Sum-rule bounds on the Van Vleck susceptibility of HGeP

HGeP is linear, in the order H–Ge–P along z. It has Ge–H = 1.53 Å and Ge–P = 2.01 Å. Ĥ is the Coulomb Hamiltonian of 8 electrons (40 more are frozen) in 8 orbitals: 11σ² 12σ² 5π⁴ of Hartree–Fock (RHF) in aug-cc-pVDZ, and the 4 virtual combinations spanning their coupled response to a magnetic field along x. Its rounded integrals define a finite-basis problem, not the continuum one. Energies are in Eh, with totals counted from E(RHF) = −2416.591 Eh. The Fock levels are 11σ −0.641 (45% on Ge), 12σ −0.427 (61% on P), 5π −0.319 (58% on P), v₁ 0.050 (59% on Ge), v₂ 0.280, v₃ 0.357 and v₄ 0.410. Percentages are uncertified weights of orbitals on atoms and, below, of vectors in excitations i → a of the RHF determinant (only the largest are listed).

ψ is the lowest of 480 ¹A₁ states (in C₂v). An excited state n, at ω above it, has strength s = |⟨n|L_x|ψ⟩|², with the electrons' angular momentum taken about the centre of nuclear charge. Bound ξ_xx = ½Σs/ω in atomic units, from the sums m_k = Σsωᵏ, which are expectation values in ψ, and a sharp floor under ω. Bounds are rounded outwards. Widths are taken from the printed bounds; other table entries, intermediate steps and diagnostics use unrounded values.

L_x takes ψ into 444 excited ¹B₂ states, as 39% 12σ → v₁, 23% 11σ → v₄ and 16% 5π → v₂. The lowest (89% 12σ → v₁) has ω ≥ Δ = 0.243. Both ψ and Δ come from an untimed diagonalization, and are then verified. The sums are m₀ = 9.84622, m₁ = 4.48662, m₂ = 2.46642 and m₃ = 1.58620. Putting every ω at Δ gives Unsöld's ξ_xx ≤ ½m₀/Δ = 4.9231/0.243 ≈ 20.3. The mean is a₁ = m₁/m₀ = 0.45567, so by convexity ξ_xx ≥ 4.9231/0.45567 ≈ 10.8. With the variance b₁² = m₂/m₀ − a₁² ≈ 0.04286, the worst case is a 2×2 matrix with elements a₁, b₁ and a* that has one level at Δ. That needs a* = 0.243 + 0.04286/(0.45567 − 0.243) ≈ 0.4445, so ξ_xx ≤ 4.9231/(0.45567 − 0.04286/0.4445) ≈ 13.8. From m₃ the true element is a₂ ≈ 0.6399, and 4.9231/(0.45567 − 0.04286/0.6399) ≈ 12.66 is a lower bound again. In general the sums through m_2k fix k Lanczos steps, and ξ_xx = ½m₀/(a₁ − b₁²/(a₂ − b₂²/…)). As the derivatives of 1/ω alternate in sign, this is too low when cut off after a_k (Gauss), and too high when closed by the a* that puts a pole at Δ (Radau):
k | a_k | b_k | a* | ξ_xx ≥ | ≤ | width/middle
1 | 0.4557 | 0.2070 | 0.4445 | 10.8 | 13.8 | 24%
2 | 0.6399 | 0.2191 | 0.4888 | 12.66 | 13.08 | 3.3%
3 | 0.7338 | 0.4287 | 0.9932 | 12.91 | 13.03 | 0.93%
4 | 1.220 | 0.4442 | 1.113 | 12.996 | 13.015 | 0.15%
5 | 1.506 | 0.5971 | 1.150 | 13.0092 | 13.0133 | 0.032%
6 | 1.877 | 0.8207 | 1.169 | 13.0114 | 13.0127 | 0.010%

The 6 steps take 2 ms. At k = 2, Gauss puts the rounded strengths 6.924 at 0.321 and 2.922 at 0.774, and Radau 3.402 at 0.243, 4.886 at 0.472 and 1.558 at 0.870. The uncertified spectrum's main lines are 2.99 at 0.243 (89% 12σ → v₁), 1.59 at 0.375 (65% 5π → v₂) and 2.78 at 0.453 (57% 5π → v₃). Radau's pole at Δ gives 54% of its bound, and the real level 47% of ξ_xx. The upper side has 15% of the unrounded slack.

For comparison, coupled Hartree–Fock with all electrons and all of aug-cc-pVDZ gives ξ_xx = 15.7 (uncertified).

Changing Ge–H from 1.53 Å, with new orbitals:
Ge–H | Δ | m₀ | a₁ | b₁ | ξ_xx at k = 1 | at k = 6
1.30 Å | 0.239 | 9.290 | 0.4699 | 0.232 | [9.88, 13.06] | [12.2284, 12.2298]
1.80 Å | 0.244 | 10.18 | 0.4289 | 0.180 | [11.8, 14.5] | [13.9349, 13.9362]

So ξ_xx rises at each step from 1.30 Å to 1.80 Å.